Thermal correlation of the spin-½ Kitaev–Heisenberg model on the martini lattice at T = 16

The infinite martini lattice has sites A, B, C and D in each cell (x,y). With a bare letter meaning cell 0, the bonds of type 1 are the translates of A–B and C–D; those of type 2 are the translates of A–C and B–D(−1,0); those of type 3 are the translates of A–D(0,−1) and B–C. Each site has Pauli matrices X, Y, Z, and H is the sum of 2 XᵢXⱼ − YᵢYⱼ − ZᵢZⱼ over bonds of type 1, −XᵢXⱼ + 2 YᵢYⱼ − ZᵢZⱼ over bonds of type 2 and −XᵢXⱼ − YᵢYⱼ + 2 ZᵢZⱼ over bonds of type 3. Bound ⟨X₁X₂⟩, where spin 1 is on A and spin 2 is on B, in any equilibrium state at temperature T = 16 that has all of H's symmetries.

Bounds are rounded outwards (lower ones down, upper ones up), unless marked "about". Gaps come from the printed numbers.

In equilibrium no local operator a can lower the free energy, which gives the energy–entropy balance ⟨a†[H,a]⟩/T ≥ ⟨a†a⟩ ln(⟨a†a⟩/⟨aa†⟩). The right side is convex, and so at least its tangent (1 + t)⟨a†a⟩ − c⟨aa†⟩ whenever c ≥ eᵗ.

Number the nearby sites 3 = C, 4 = D(0,−1), 5 = D(−1,0). Then [H, X₁] = 2iZ₁Y₂ − 2iY₁Z₂ − 4iZ₁Y₃ − 2iY₁Z₃ + 2iZ₁Y₄ + 4iY₁Z₄ and [H, Z₁] = −4iY₁X₂ − 2iX₁Y₂ + 2iY₁X₃ + 4iX₁Y₃ + 2iY₁X₄ − 2iX₁Y₄, and so on. Symmetry, with complex conjugation, reduces the averages needed below to m₁ = ⟨X₁X₂⟩, m₂ = ⟨Z₁Z₂⟩, m₃ = ⟨Z₁Z₄⟩, m₄ = ⟨X₁X₄⟩, m₅ = ⟨Z₂Z₄⟩, m₆ = ⟨Y₂Y₄⟩ and m₇ = ⟨X₂X₄⟩. Each inequality is scaled to whole numbers.

For a lower bound:
a = −iY₂ + X₁Z₂ + iY₁ − Z₁X₂ has ⟨a†a⟩ = 4 − 4m₁ − 8m₂, ⟨aa†⟩ = 4 + 4m₁ and ⟨a†[H,a]⟩ = 8 − 32m₁ + 8m₂ − 16m₃ + 16m₄ + 16m₅ − 8m₆ − 8m₇, and with t = 1/2, c = 5/3 gives 7 + 64m₁ + 75m₂ − 6m₃ + 6m₄ + 6m₅ − 3m₆ − 3m₇ ≥ 0.
a = −iY₂ + X₁Z₂ − iY₁ + Z₁X₂ has ⟨a†a⟩ = 4 − 4m₁ + 8m₂, ⟨aa†⟩ = 4 + 4m₁ and ⟨a†[H,a]⟩ = 24 − 32m₁ + 40m₂ − 16m₃ + 16m₄ − 16m₅ + 8m₆ − 8m₇, and with t = 1, c = 11/4 gives 9 + 34m₁ − 27m₂ − 2m₃ + 2m₄ − 2m₅ + m₆ − m₇ ≥ 0.
The positive operator (1 + X₂X₄)(1 − X₁X₄) gives 1 − m₁ − m₄ + m₇ ≥ 0.
Added with weights 4, 11, 22, these make 149 + 608m₁ + 3m₂ − 46m₃ + 24m₄ + 2m₅ − m₆ − m₇ ≥ 0. As no m exceeds 1 in size, m₁ ≥ −113/304, about −0.372.

For an upper bound:
a = −iY₂ − X₁Z₂ − iY₁ − Z₁X₂ has ⟨a†a⟩ = 4 + 4m₁, ⟨aa†⟩ = 4 − 4m₁ + 8m₂ and ⟨a†[H,a]⟩ = −24 − 40m₁ + 24m₂ − 16m₃ + 16m₄ + 8m₇, and with t = 1/8, c = 17/15 gives −44 − 346m₁ + 317m₂ − 30m₃ + 30m₄ + 15m₇ ≥ 0.
a = −iY₂ − X₁Z₂ + iY₁ + Z₁X₂ has ⟨a†a⟩ = 4 + 4m₁, ⟨aa†⟩ = 4 − 4m₁ − 8m₂ and ⟨a†[H,a]⟩ = −8 − 24m₁ + 24m₂ − 16m₃ + 16m₄ + 8m₇, and with t = 1/4, c = 9/7 gives −5 − 163m₁ − 123m₂ − 14m₃ + 14m₄ + 7m₇ ≥ 0.
The positive operator (1 − X₂X₄)(1 − X₁X₄) gives 1 + m₁ − m₄ − m₇ ≥ 0.
Added with weights 5, 13, 161, these make −124 − 3688m₁ − 14m₂ − 332m₃ + 171m₄ + 5m₇ ≥ 0. As no m exceeds 1 in size, m₁ ≤ 199/1844, about 0.108.

Imposing this for every a on k connected sites, at 12 equally spaced t up to ±0.55, with stationarity and positive density matrices on k + 1 sites, is a semidefinite program. Gaps are relative to the size of a 14-site cluster's uncertified −0.12.
k | shapes of k sites | unknown averages | m₁ ≥ | m₁ ≤ | gap | time
1 | 2 | 4 | −1.000 | 0.602 | 1335% | 0.1 s
2 | 2 | 9 | −0.222 | −0.055 | 139% | 0.3 s
3 | 3 | 87 | −0.154 | −0.086 | 57% | 3 s

At k = 3, the range is [−0.578, 0.578] without the balance inequalities, [−0.250, −0.082] with only the negative t, [−0.154, −0.077] with only the positive t, and [−0.156, −0.085] with four t up to ±0.45. Leaving out stationarity changes neither end by as much as 0.001. At other temperatures, with the t spaced to suit, it is [−0.034, −0.029] at T = 64, [−0.070, −0.053] at T = 32, [−0.334, −0.094] at T = 8 and [−0.522, −0.032] at T = 4.